Free energy of a sixteen-vertex model on the square lattice

Each edge of the infinite square lattice is empty (0) or carries a bond (1). A vertex has Boltzmann weight 2 with no bond, one bond or two bonds in line; 1 with three bonds or four bonds; and is otherwise forbidden. Bound κ = lim Z^(1/N), where Z sums these weights on a rectangle of N vertices, with the outgoing edges free. The free energy per vertex is −kT ln κ.

Bounds are rounded outwards (lower ones down, upper ones up), and the gaps between them come from the printed numbers.

Let λₙ and μₙ be the growth factors of Z per row on an open strip and on a cylinder, with rows of n vertices. Building Z column by column instead uses a matrix S that is symmetric, because the weights are mirror symmetric. Rayleigh's principle for S, with half of a strip as trial vector, gives κ^(n−m) ≥ λₙ/λₘ for even m < n, and tr Sⁿ gives κⁿ ≤ μₙ for even n (Calkin–Wilf).

Each growth factor is the top eigenvalue of a transfer matrix T, in which a row stands for the n edges that lead to the next. Rows equivalent under spatial symmetry form one class. Entry (i, j) sums the weights of all rows of class j that can follow one of class i. Rows that are forbidden, or that nothing can follow, are left out.

With no vertices a row is one free edge, so λ₀ = 2.
Strip of 1, on 0, 1: T = [8 3; 3 5], so λ₁ = (13 + 3√5)/2 ≈ 9.8541.
Strip of 2, on 00, 01, 11: T = [32 24 5; 12 25 8; 5 16 13] has the characteristic factor x³ − 70x² + 1100x − 3855, so λ₂ ≈ 49.257.
Cylinder of 2, joined both ways round, on 00, 01, 11: T = [16 12 5; 6 15 5; 5 10 7] has the characteristic factor x³ − 38x² + 310x − 601, so μ₂ ≈ 27.534.
Strip of 3, on 000, 001, 010, 011, 101, 111: T = [128 96 48 40 18 9; 48 98 20 41 30 14; 48 40 80 64 9 13; 20 41 32 65 14 21; 18 60 9 28 50 22; 9 28 13 42 22 34] maps (44, 28, 29, 19, 18, 13) to (10913, 6937, 7099, 4716, 4451, 3193), so 7099/29 ≤ λ₃ ≤ 4716/19. Numerically, λ₃ ≈ 247.37.
Cylinder of 3, on 000, 001, 011, 111: T = [64 72 30 9; 24 60 41 9; 10 41 44 12; 9 27 36 18] maps (43, 29, 21, 17) to (5623, 3786, 2747, 2232), so 3786/29 ≤ μ₃ ≤ 2232/17. Numerically, μ₃ ≈ 130.71.
Strip of 4, on 0000, 0001, 0010, 0011, 0101, 0110, 0111, 1001, 1011, 1111: T = [512 384 384 160 144 80 72 72 60 17; 192 392 152 158 150 36 73 120 98 26; 192 152 400 164 156 128 108 30 65 23; 80 158 164 225 104 52 107 48 104 37; 72 150 156 104 217 56 111 50 106 36; 80 72 256 104 112 208 168 17 46 34; 36 73 108 107 111 84 170 26 73 55; 72 240 60 96 100 17 52 200 160 40; 30 98 65 104 106 23 73 80 170 58; 17 52 46 74 72 34 110 40 116 89] maps (39, 25, 25, 17, 16, 17, 12, 16, 11, 8) to (48364, 30868, 31423, 21035, 20236, 21482, 14651, 19733, 13590, 10049), so 14651/12 ≤ λ₄ ≤ 20236/16. Numerically, λ₄ ≈ 1244.2.
Cylinder of 4, on 0000, 0001, 0011, 0101, 0111, 1111: T = [256 384 160 72 72 17; 96 276 164 78 99 17; 40 164 173 56 118 22; 36 156 112 117 122 21; 18 99 118 61 133 31; 17 68 88 42 124 47] maps (47, 31, 22, 21, 16, 13) to (30341, 20119, 14120, 13674, 10323, 8320), so 8320/13 ≤ μ₄ ≤ 13674/21. Numerically, μ₄ ≈ 646.53.

Each eigenvalue lies between a Rayleigh quotient and the largest ratio (Tv)ᵢ/vᵢ of a positive vector (Collatz–Wielandt), and what follows uses those enclosures unrounded, or the exact values. The table skips some odd n, takes the best m, and gives the least gap so far in ln κ over the estimated entropy, Δ ≈ 1.02 per vertex.
n | m | κ ≥ | κ ≤ | gap/Δ | time
1 | 0 | 4.9270 | – | – | <0.01 s
2 | 0 | 4.9627 | 5.2473 | 5.5% | <0.01 s
3 | 2 | 5.0220 | – | 4.3% | <0.01 s
4 | 2 | 5.0258 | 5.0426 | 0.33% | <0.01 s
5 | 4 | 5.0321 | – | 0.20% | <0.01 s
6 | 4 | 5.0325 | 5.0339 | 0.027% | <0.01 s
8 | 6 | 5.03327 | 5.03340 | 0.0025% | <0.01 s
10 | 8 | 5.033353 | 5.033365 | 0.00023% | 0.01 s
12 | 10 | 5.0333612 | 5.0333624 | 2.3×10⁻⁵% | 0.03 s
14 | 12 | 5.033362022 | 5.033362133 | 2.2×10⁻⁶% | 0.1 s
15 | 14 | 5.033362101 | – | 6.2×10⁻⁷% | 0.1 s

Altogether 5.033362101 ≤ κ ≤ 5.033362133, so 1.6160881705 ≤ ln κ ≤ 1.6160881770. With all weights raised to the powers 1 ∓ 0.0002, μ₁₄ gives κ ≤ 5.032762393 and κ ≤ 5.033961965. As ln κ is convex in that power, chords to κ ≥ 5.033362101 bound its slope, the mean log weight per vertex: 0.595768 ≤ ⟨ln w⟩ ≤ 0.595853. So the entropy has 1.020235 ≤ ln κ − ⟨ln w⟩ ≤ 1.020321.